Density-matrix bounds for doublet AuC as its bond stretches, (11e, 8o)

The bond length is set to r = 1.6, 1.86, 2.2, 2.7, 3.2, 3.7 and 4.6 Å. At each point H is the Coulomb Hamiltonian of 11 electrons in the 8 natural orbitals of a ²B₁ CASSCF/def2-TZVP (core potential on Au) solution, with 7 inner orbitals (4 a₁, 1 a₂, 1 b₁, 1 b₂) kept full. This finite model is defined by its integrals in double precision, and its lower bounds say nothing about the continuum.

Orbitals at 1.86 Å (C2v labels; main atomic weights):
1 (a₁): σ on Au; Au 5d 65%, Au 6s 31%
2 (b₁): Au 5dπ
3 (a₁): C 2sσ
4 (b₂): Au 5dπ
5 (a₁): σ; C 2p 52%, Au 6s 19%
6 (b₁): C 2pπ
7 (a₁): σ*; C 2p 43%, Au 6s 36%
8 (b₂): C 2pπ

E(r) is H's lowest doublet eigenvalue, in millihartree (mEh) from −172.469 hartree. The correlation energy will mean its depth below Φ, the high-spin determinant of these orbitals with most weight in that state. How do the lower bounds hold up along this path, and what do they prove about its shape?

Energy bounds are rounded outwards (lower ones down, upper ones up). The gaps and percentages that follow come from the printed numbers.

⟨H⟩ is linear in the one- and two-electron density matrices (the moments), so its minimum under conditions that every state obeys is a lower bound, here certified in interval arithmetic. The minimizing moments are called the optimum. With annihilators a, occupations n = a†a and their total N, ⟨B†B⟩ ≥ 0 for any linear combination B of monomials aa (D), a†a† (Q) or a†a (G). For aaa (T1) or a†aa (T2), the three-electron terms cancel in ⟨B†B + BB†⟩ ≥ 0. T2′ is ⟨B†B + CC†⟩ ≥ 0, where C is of type a†aa and B adds single annihilators to it. The moments are averaged over the doublet (Ψ's below, too), and obey the sum rules ⟨S²⟩ = 3/4 and ⟨X(N − 11)⟩ = 0 for X = 1 or a†a.

Full CI gives the trial state Ψ (²B₁), which is numerically exact, so the gaps below are the lower bounds' own slack.
r | natural occupations | weight of Φ | correlation energy | E ≤
1.6 Å | 2.00 1.99 1.99 1.96 1.94 1.01 0.06 0.06 | 0.93 | 84.0 | −26.948
1.86 Å | 2.00 1.99 1.98 1.96 1.92 1.01 0.09 0.07 | 0.92 | 78.8 | −79.242
2.2 Å | 2.00 2.00 1.98 1.96 1.87 1.00 0.12 0.07 | 0.90 | 65.8 | −69.062
2.7 Å | 2.00 2.00 2.00 1.95 1.69 1.00 0.31 0.05 | 0.79 | 77.4 | −42.561
3.2 Å | 2.00 2.00 2.00 1.95 1.41 1.00 0.59 0.05 | 0.62 | 110 | −31.112
3.7 Å | 2.00 2.00 2.00 1.95 1.23 1.00 0.77 0.05 | 0.50 | 140 | −27.789
4.6 Å | 2.00 2.00 2.00 1.95 1.08 1.00 0.92 0.05 | 0.41 | 177 | −26.592
At 3.7 Å and 4.6 Å, Φ is a poor reference. It may lie well above the Hartree–Fock determinant, which would make the relative gaps there look smaller.

Lower bounds, with each gap as a share of the correlation energy:
r | DQ | DQG | DQG+T1 | DQG+T1+T2′
1.6 Å | −383 (424%) | −35.54 (10%) | −34.01 (8.4%) | −27.813 (1.0%)
1.86 Å | −436 (453%) | −90.35 (14%) | −88.10 (11%) | −80.514 (1.6%)
2.2 Å | −338 (409%) | −81.53 (19%) | −77.47 (13%) | −69.987 (1.4%)
2.7 Å | −244 (260%) | −55.02 (16%) | −49.24 (8.6%) | −42.883 (0.42%)
3.2 Å | −232 (183%) | −43.45 (11%) | −37.39 (5.7%) | −31.259 (0.13%)
3.7 Å | −236 (149%) | −39.26 (8.2%) | −33.23 (3.9%) | −27.848 (0.042%)
4.6 Å | −251 (127%) | −36.97 (5.9%) | −31.23 (2.6%) | −26.599 (0.0040%)
mean seconds | 0.1 | 0.2 | 0.5 | 2.8

Next is the DQG optimum, uncertified. An eigenvalue is the least value of a condition's mean square over B with coefficients of norm 1 (– if above −10⁻⁵). At 3.7 Å and 4.6 Å another doublet is so close that the optimum may resemble a mixture of states.
r | DQG gap | largest difference from Ψ's occupations | T1 eigenvalue | T2 eigenvalue | gap closed by T1
1.6 Å | 8.592 | 0.014 | −0.0074 | −0.013 | 18%
1.86 Å | 11.108 | 0.039 | −0.013 | −0.018 | 20%
2.2 Å | 12.468 | 0.055 | −0.024 | −0.038 | 33%
2.7 Å | 12.459 | 0.070 | −0.030 | −0.066 | 46%
3.2 Å | 12.338 | 0.098 | −0.030 | −0.067 | 49%
3.7 Å | 11.471 | 0.11 | −0.034 | −0.065 | 53%
4.6 Å | 10.378 | 0.10 | −0.034 | −0.067 | 55%

At 1.86 Å, Ψ has the leading weights |22222100⟩ 0.919, |22220120⟩ 0.022, |22211111⟩ 0.020 (digits are occupations of that point's natural orbitals, in order). The DQG optimum violates T2, for example on orbitals 5 [σ], 6 [C 2pπ] and 7 [σ*]. Take B₁ = a†₆↓a₇↑a₆↑ and B₂ = a†₇↓a₇↑a₅↑ (braces are anticommutators).
rounded mean of | Ψ | DQG
{B₁†, B₁} = n₆↑(1−n₆↓)n₇↑ + (1−n₆↑)n₆↓(1−n₇↑) = n₆↓ − n₆↑n₆↓ + n₆↑n₇↑ − n₆↓n₇↑ | 0.493 | 0.484
{B₂†, B₂} = n₅↑n₇↑(1−n₇↓) + (1−n₅↑)(1−n₇↑)n₇↓ | 0.003 | 0.000
{B₁†, B₂} = −[n₇↑ + (1−n₇↑)]a†₆↑a†₇↓a₆↓a₅↑ = −a†₆↑a†₇↓a₆↓a₅↑ | 0.023 | 0.050
In the last column B₂ has a mean square of about zero, which by Cauchy–Schwarz leaves no room for such a cross term. For B = B₁ − 6B₂, ⟨B†B + BB†⟩ = 0.484 + 36×0.000 − 12×0.050 = −0.116, against 0.325 in Ψ. Alone, this 2×2 block gives E ≥ −90.23, closing 1.1% of the gap.

That optimum also violates T1, for example on orbitals 3 [C 2sσ], 4 [Au 5dπ] and 8 [C 2pπ]. Take B₁ = a₄↑a₃↓a₃↑ and B₂ = a₈↓a₈↑a₄↑.
rounded mean of | Ψ | DQG
{B₁†, B₁} = n₃↑n₃↓n₄↑ + (1−n₃↑)(1−n₃↓)(1−n₄↑) = 1 − n₃↑ − n₃↓ − n₄↑ + n₃↑n₃↓ + n₃↑n₄↑ + n₃↓n₄↑ | 0.966 | 0.963
{B₂†, B₂} = n₄↑n₈↑n₈↓ + (1−n₄↑)(1−n₈↑)(1−n₈↓) | 0.012 | 0.008
{B₁†, B₂} = [n₄↑ + (1−n₄↑)]a†₃↑a†₃↓a₈↓a₈↑ = a†₃↑a†₃↓a₈↓a₈↑ | −0.085 | −0.103
In the last column the cross term's size exceeds the Cauchy–Schwarz limit √(0.963×0.008) = 0.088. For B = B₁ + 8B₂, ⟨B†B + BB†⟩ = 0.963 + 64×0.008 − 16×0.103 = −0.173, against 0.374 in Ψ. Alone, this 2×2 block gives E ≥ −90.33, closing 0.2% of the gap.

At 2.2 Å, where the DQG gap is largest in mEh, Ψ has the leading weights |22222100⟩ 0.902, |22220120⟩ 0.038, |22121111⟩ 0.011. The DQG optimum violates T2, for example on orbitals 5 [σ], 6 [C 2pπ] and 7 [σ*]. Take B₁ = a†₆↓a₇↑a₆↑ and B₂ = a†₇↓a₇↑a₅↑.
rounded mean of | Ψ | DQG
{B₁†, B₁} = n₆↑(1−n₆↓)n₇↑ + (1−n₆↑)n₆↓(1−n₇↑) = n₆↓ − n₆↑n₆↓ + n₆↑n₇↑ − n₆↓n₇↑ | 0.494 | 0.480
{B₂†, B₂} = n₅↑n₇↑(1−n₇↓) + (1−n₅↑)(1−n₇↑)n₇↓ | 0.008 | 0.003
{B₁†, B₂} = −[n₇↑ + (1−n₇↑)]a†₆↑a†₇↓a₆↓a₅↑ = −a†₆↑a†₇↓a₆↓a₅↑ | −0.046 | −0.087
In the last column the cross term's size exceeds the Cauchy–Schwarz limit √(0.480×0.003) = 0.038. For B = B₁ + 4B₂, ⟨B†B + BB†⟩ = 0.480 + 16×0.003 − 8×0.087 = −0.168, against 0.254 in Ψ. Alone, this 2×2 block gives E ≥ −81.20, closing 2.6% of the gap.

That optimum also violates T1, for example on orbitals 4 [C 2sσ] and 6, 8 [C 2pπ]. Take B₁ = a₈↓a₆↑a₄↑ and B₂ = a₈↑a₆↓a₄↑.
rounded mean of | Ψ | DQG
{B₁†, B₁} = n₄↑n₆↑n₈↓ + (1−n₄↑)(1−n₆↑)(1−n₈↓) = 1 − n₄↑ − n₆↑ − n₈↓ + n₄↑n₆↑ + n₄↑n₈↓ + n₆↑n₈↓ | 0.010 | 0.012
{B₂†, B₂} = n₄↑n₆↓n₈↑ + (1−n₄↑)(1−n₆↓)(1−n₈↑) | 0.010 | 0.009
{B₁†, B₂} = [n₄↑ + (1−n₄↑)]a†₆↑a†₈↓a₈↑a₆↓ = a†₆↑a†₈↓a₈↑a₆↓ | 0.001 | 0.018
In the last column the cross term's size exceeds the Cauchy–Schwarz limit √(0.012×0.009) = 0.010. For B = B₁ − B₂, ⟨B†B + BB†⟩ = 0.012 + 0.009 − 2×0.018 = −0.015, against 0.018 in Ψ. Alone, this 2×2 block gives E ≥ −81.35, closing 1.4% of the gap.

At 4.6 Å, Ψ has the leading weights |22222100⟩ 0.407, |22220120⟩ 0.330, |22221110⟩ 0.240. The DQG optimum violates T2, for example on orbitals 5 [σ], 6 [C 2pπ] and 7 [σ*]. Take B₁ = a†₆↓a₇↑a₆↑ and B₂ = a†₇↓a₇↑a₅↑.
rounded mean of | Ψ | DQG
{B₁†, B₁} = n₆↑(1−n₆↓)n₇↑ + (1−n₆↑)n₆↓(1−n₇↑) = n₆↓ − n₆↑n₆↓ + n₆↑n₇↑ − n₆↓n₇↑ | 0.418 | 0.446
{B₂†, B₂} = n₅↑n₇↑(1−n₇↓) + (1−n₅↑)(1−n₇↑)n₇↓ | 0.164 | 0.024
{B₁†, B₂} = −[n₇↑ + (1−n₇↑)]a†₆↑a†₇↓a₆↓a₅↑ = −a†₆↑a†₇↓a₆↓a₅↑ | −0.248 | −0.202
In the last column the cross term's size exceeds the Cauchy–Schwarz limit √(0.446×0.024) = 0.103. For B = B₁ + 2B₂, ⟨B†B + BB†⟩ = 0.446 + 4×0.024 − 4×0.202 = −0.266, against 0.082 in Ψ. Alone, this 2×2 block, the better of two tried, gives E ≥ −36.88, closing 0.9% of the gap.

One point's lower bound and another's upper bound enclose E(4.6 Å) − E(1.86 Å), which the trial energies put at 52.65.
conditions | at least | at most | width over that
DQG | −36.97 − (−79.242) = 42.272 | −26.592 − (−90.35) = 63.758 | 41%
DQG+T1 | −31.23 − (−79.242) = 48.012 | −26.592 − (−88.10) = 61.508 | 26%
DQG+T1+T2′ | −26.599 − (−79.242) = 52.643 | −26.592 − (−80.514) = 53.922 | 2.4%
DQG+T1 proves that 1.86 Å is the lowest of these points in this orbital space, whereas DQG cannot rule out 2.2 Å.